A spin-1 Coulomb problem with Weyl spin–orbit coupling

In effective atomic units, H = ½p² + 0.6S·p − 1/r, with spin-1 matrices S. Enclose E, the lowest level with total angular momentum J = 1, in the 3D continuum.

Bounds are rounded outwards (lower ones down, upper ones up), and each ε up to which W ≥ 0 is proved is rounded down. Gaps and percentages come from the printed numbers.

Without the attraction, H₀ has the lowest band ½p² − √((0.6p_x)² + (0.6p_y)² + (0.6p_z)²). Its minimum is at |p| = 0.6, where the energy is E₀ = −0.6²/2 = −0.18.

Absorbing the coupling into a matrix gauge field costs at most (0.36 + 0.36)/2, so the diamagnetic inequality gives E ≥ −0.5 − 0.36 = −0.86. Giving 0.31p² to the attraction puts its lowest level in this sector, n = 1, at −0.5/0.62. Then the band of H₀ − 0.31p² starts at −0.6²/0.76 = −9/19. Together, E ≥ −1.2802. From above, the trial function e^(−λr) with nℓ = 1s has ⟨H⟩ = 0.5λ² − λ, and λ = 1 gives E ≤ −0.5.

To prove E ≥ ε, show that H − ε has no negative eigenvalue. For a share t of the kinetic energy, write H − ε = [t(p² + λ²)/2 − 1/r] + W. The bracket is diagonal in the Sturmians, which are Coulomb functions with the common exponent λ and ⟨1/r⟩ = 1, here times i^ℓ. Its entries are tλn − 1, with n = radial nodes + ℓ + 1, so only the first few are negative. If W ≥ 0, then W ≥ WP(PWP)⁻¹PW for any projector P (Aronszajn), and with P on a few Sturmians that leaves a finite matrix. For one function φ, with w = ⟨s, Wφ⟩ on each Sturmian s, the determinant changes sign, so that one negative eigenvalue is lifted, if ⟨φ, Wφ⟩ + Σw²/(tλn − 1) < 0. Sturmians left out of a table have w = 0.

Take t = 0.57, λ = 1.3 and ε = −0.901. Then the band of H₀ − 0.285p² starts at −0.6²/0.86 = −18/43. That is at least ε + tλ²/2 = −0.41935, so W ≥ 0. For the single Sturmian φ with nℓ = 1s,
  Wφ = [0.559/r + 0.056 + 0.6S·p]φ.
The table has each operator's element between s and φ at λ = 1. By scaling, w is their sum with the weights 0.056/1.3 ≈ 0.043077 and 0.6, plus 0.559 for s = φ.
s (nℓ) | overlap | S·p | w | tλn − 1 | w²/(tλn − 1)
1s | 1 | 0 | 0.6021 | −0.259 | −1.400
2s | −√2/2 | 0 | −0.03046 | 0.482 | 0.0019
2p | 0 | −1 | −0.6000 | 0.482 | 0.7469
The last column and ⟨φ, Wφ⟩ = 0.6021 add up to −0.049 < 0. That lifts the bracket's only negative entry, so E ≥ −0.901.

A mixture φ = Σ c·s does better, at t = 0.52, λ = 1.3 and ε = −0.822. Then the band of H₀ − 0.26p² starts at −0.6²/0.96 = −0.375. That covers ε + tλ²/2 = −0.3826. With ⟨X⟩ for ⟨s, Xφ⟩ at λ = 1.3,
  w = ⟨s, Wφ⟩ = 0.624·n·c − 0.023⟨1⟩ + 0.6⟨S·p⟩.
s (nℓ) | c | ⟨1⟩ | ⟨S·p⟩ | w | tλn − 1 | w²/(tλn − 1)
1s | 20 | 15.385 | −9.0000 | 6.7261 | −0.324 | −139.63
2s | 0 | −9.9365 | 0 | 0.22854 | 0.352 | 0.148
2p | 9 | 13.8462 | −23.1593 | −2.9820 | 0.352 | 25.262
3s | −1 | −2.3077 | 5.1962 | 1.2988 | 1.028 | 1.6409
3p | 0 | −6.9231 | 0 | 0.15923 | 1.028 | 0.0247
3d | 2 | 4.6154 | −11.619 | −3.3336 | 1.028 | 10.810
4s | 0 | 1.3323 | 0 | −0.030643 | 1.704 | 5.51e-4
4p | 0 | 0 | 2.6422 | 1.5853 | 1.704 | 1.4749
4d | 0 | −1.8842 | 0 | 0.043337 | 1.704 | 0.00110
Here Σ cw = 99.72 and the last column sums to −100.3. Their total is negative, so E ≥ −0.822.

Now P takes all Sturmians with n ≤ N. The upper bound is Rayleigh–Ritz's in the same shells, with its own λ, and both are checked in interval arithmetic.
N | functions | λ | t | lower | upper | gap/binding | seconds, given λ
1 | 1 | 1.3 | 0.57 | −0.901 | −0.50 | 0.63 | 0.008
2 | 3 | 1.3 | 0.528 | −0.829 | −0.771 | 0.091 | 0.008
3 | 6 | 1.3 | 0.52 | −0.81843 | −0.8153 | 0.0049 | 0.007
5 | 12 | 1.3 | 0.52 | −0.8176287 | −0.817605 | 3.7e-5 | 0.007
7 | 18 | 1.3 | 0.52 | −0.81762307 | −0.81762291 | 2.5e-7 | 0.008
The binding energy obeys 0.63762291 ≤ E₀ − E ≤ 0.63762307, and relative gaps use its lower end. The earlier lower bounds fall short of the best upper one by 6.6% (diamagnetic inequality), 73% (shared kinetic energy), 13% (one-function projection) and 0.69% (mixture).

Perturbation theory from −1/2 adds −0.36 (ℓ = 1) at second order. Its total, −0.8600, is below the best lower bound by 6.6% of the binding energy.

At N = 5 and λ = 1.3, a small t leaves more Sturmians with tλn < 1, and a large t makes W ≥ 0 fail sooner:
t | 1/(tλ) | W ≥ 0 is proved up to ε = | lower
0.05 | 15.4 | −0.2318 | none found
0.1 | 7.69 | −0.2845 | none found
0.3 | 2.56 | −0.5107 | −0.817671
0.52 | 1.48 | −0.8144 | −0.8176287
0.76 | 1.01 | −1.3922 | −1.393

The best Ritz function's moments (uncertified), with the first trial's in brackets, are ⟨1/r⟩ ≈ 1.06 (1.00), ⟨r⟩ ≈ 1.39 (1.50) and ⟨S·p⟩ ≈ −0.965 (0). The weights of ℓ = 0, 1 and 2 are 0.6763, 0.2901 and 0.0336.

Other levels, bounded the same way:
sector | level | lower | upper | level − E ≥ | ≤
J = 2 | 1 | −0.44694 | −0.44693 | 0.37068 | 0.37070
J = 3 | 1 | −0.35543 | −0.35542 | 0.46219 | 0.46221

Varying a factor on the coupling:
factor | E₀ | binding at least | at most
0.3 | −0.0162 | 0.51569 | 0.51570
0.7 | −0.0882 | 0.57585 | 0.57586
1 | −0.18 | 0.63762 | 0.63763
1.4 | −0.3528 | 0.72917 | 0.72918